Is there a bond in the 5gδ state of an electron and the charges 1.2 and 0.8?

An electron in ℝ³ has H = −½Δ − 1.2/r_A − 0.8/r_B in atomic units, with A and B fixed R apart. In ξ = (r_A+r_B)/R and η = (r_B−r_A)/R, the level that becomes 5g in the united atom, 5gδ, has axial angular momentum m = 2, no node in ξ and 2 nodes in η. With its energy E(R), does W = E + 0.96/R have a well, or dip under its limit at infinite R?

Bounds are rounded outwards (lower ones down, upper ones up), with the well's depth rounded down and distances after "good to" up. The percentage comes from the printed numbers.

3dδ, 4fδ and 5gδ never cross, so at large R they end at −2/25 (n = 3 on A), −9/200 (n = 4 on A) and −8/225 (n = 3 on B), 5gδ with parabolic numbers n₁ = 0, n₂ = 0. There W ≈ −0.03556 − 6/(25R) + 135/(2R³) (uncertified), which attracts at long range through the charges 1.2 and −0.2 of the fragments.

With E = −2p²/R², 2r_Ar_B(H−E) is the sum of X = −∂(ξ²−1)∂ + 4/(ξ²−1) + p²(ξ²−1) − 2Rξ on ξ > 1 and Y = −∂(1−η²)∂ + 4/(1−η²) + p²(1−η²) − 0.4Rη on |η| < 1. X's lowest eigenvalue α and Y's third β grow with p and cancel at the level, so 5gδ lies above a trial energy exactly when α + β > 0 there. On Laguerre and Legendre series, X and Y are diagonal plus a sum of squares. Dropping the squares beyond a cut gives exact floors under α and β, and zeroing the coefficients beyond it gives ceilings.
An uncertified scan of the curve suggests three distances, and their energies the trial value W = −0.0405, where p² = 0.48R + 0.02025R²:
R = 30, p² ≈ 32.625: α ≥ −39.9 and β ≥ 40.0, so α + β ≥ 0.1.
R = 40, p² ≈ 51.600: α ≤ −51.9 and β ≤ 51.4, so α + β ≤ −0.5.
R = 50, p² ≈ 74.625: α ≥ −63.9 and β ≥ 64.1, so α + β ≥ 0.2.
So W is under −0.0405 at 40 but above it at 30 and 50, and has a minimum between. Shorter cuts at N Laguerre and L Legendre terms show how many that takes:
N | L | W(30) ≥ | W(40) ≤ | W(50) ≥ | well? | time
2 | 4 | −0.07083 | −0.03557 | −0.12156 | undecided | 5 ms
2 | 6 | −0.04402 | −0.04051 | −0.06223 | undecided | 5 ms
2 | 8 | −0.04091 | −0.04112 | −0.04080 | yes | 5 ms
3 | 10 | −0.04026 | −0.04119 | −0.04021 | yes | 6 ms

Closer triples narrow it. W(38) is at least 1.4×10⁻⁵ under W(36) and 0.00010 under W(40). W(37.2) is at least 6.9×10⁻⁷ under W(37) and 6.0×10⁻⁷ under W(37.4). W(37.2) is at least 1.0×10⁻⁸ under W(37.18) and 2.7×10⁻⁹ under W(37.22). So a minimum lies within 0.02 of 37.2, where W ≤ −0.0413.

Here are more enclosures along 5gδ. The kinetic energy T, and W's slope, which the virial theorem gives as −(W+T)/R from unrounded values, are uncertified.
R | E | W + 8/225 | T | slope
22 | [−0.07813, −0.07812] | [0.00106, 0.00108] | 0.0630 | −0.0013
30 | [−0.07226, −0.07225] | [−0.00471, −0.00469] | 0.0501 | −0.00033
38 | [−0.06657, −0.06656] | [−0.00576, −0.00574] | 0.0404 | 2.5×10⁻⁵
47 | [−0.06093, −0.06092] | [−0.00495, −0.00493] | 0.0356 | 0.00010
60 | [−0.05543, −0.05542] | [−0.00388, −0.00386] | 0.0356 | 6.3×10⁻⁵
93 | [−0.04841, −0.04840] | [−0.00254, −0.00252] | 0.0356 | 2.6×10⁻⁵
120 | [−0.04553, −0.04552] | [−0.00198, −0.00196] | 0.0356 | 1.6×10⁻⁵

To cover the gaps between these points, note that the product RE falls as R grows, with slope −T. So a floor under E at R keeps W ≥ −0.046 inwards as far as (RE + 0.96)/(−0.046):
E(120) ≥ −0.0456 gives RW ≥ −4.512, good to 99.
E(99) ≥ −0.0477 gives RW ≥ −3.7623, good to 82.
E(82) ≥ −0.0502 gives RW ≥ −3.1564, good to 69.
E(69) ≥ −0.0529 gives RW ≥ −2.6901, good to 59.
E(59) ≥ −0.0558 gives RW ≥ −2.3322, good to 50.7.
E(50.7) ≥ −0.0591 gives RW ≥ −2.03637, good to 44.3.
E(44.3) ≥ −0.0625 gives RW ≥ −1.80875, good to 39.4.
E(39.4) ≥ −0.0657 gives RW ≥ −1.62858, good to 35.5.
E(35.5) ≥ −0.0684 gives RW ≥ −1.4682, good to 32.
E(32) ≥ −0.0708 gives RW ≥ −1.3056, good to 28.4.
E(28.4) ≥ −0.0735 gives RW ≥ −1.1274, good to 24.6.
E(24.6) ≥ −0.0763 gives RW ≥ −0.91698, good to 20.
E(20) ≥ −0.0795 gives RW ≥ −0.63, good to 13.7.
E(13.7) ≥ −0.0822 gives RW ≥ −0.16614, good to 4.
E(4) ≥ −0.0806 gives RW ≥ 0.6376, good to 0.
That is 15 steps. W ≥ −0.0423 takes 35 steps (0.2 s). W ≥ −0.04145 takes 87 steps (0.4 s).

So the least W for R ≤ 120 is in [−0.04145, −0.0413], a gap of 2.6% of the depth 0.00574 that comes next. 5gδ is bound by at least 0.00574 hartree (0.15 eV) against −8/225. Multiplying both charges by t, at R/t, multiplies E by t² and the repulsion by t³, so it stays bound for t < 1 + 0.00574×37.2/0.96, which is at least 1.22.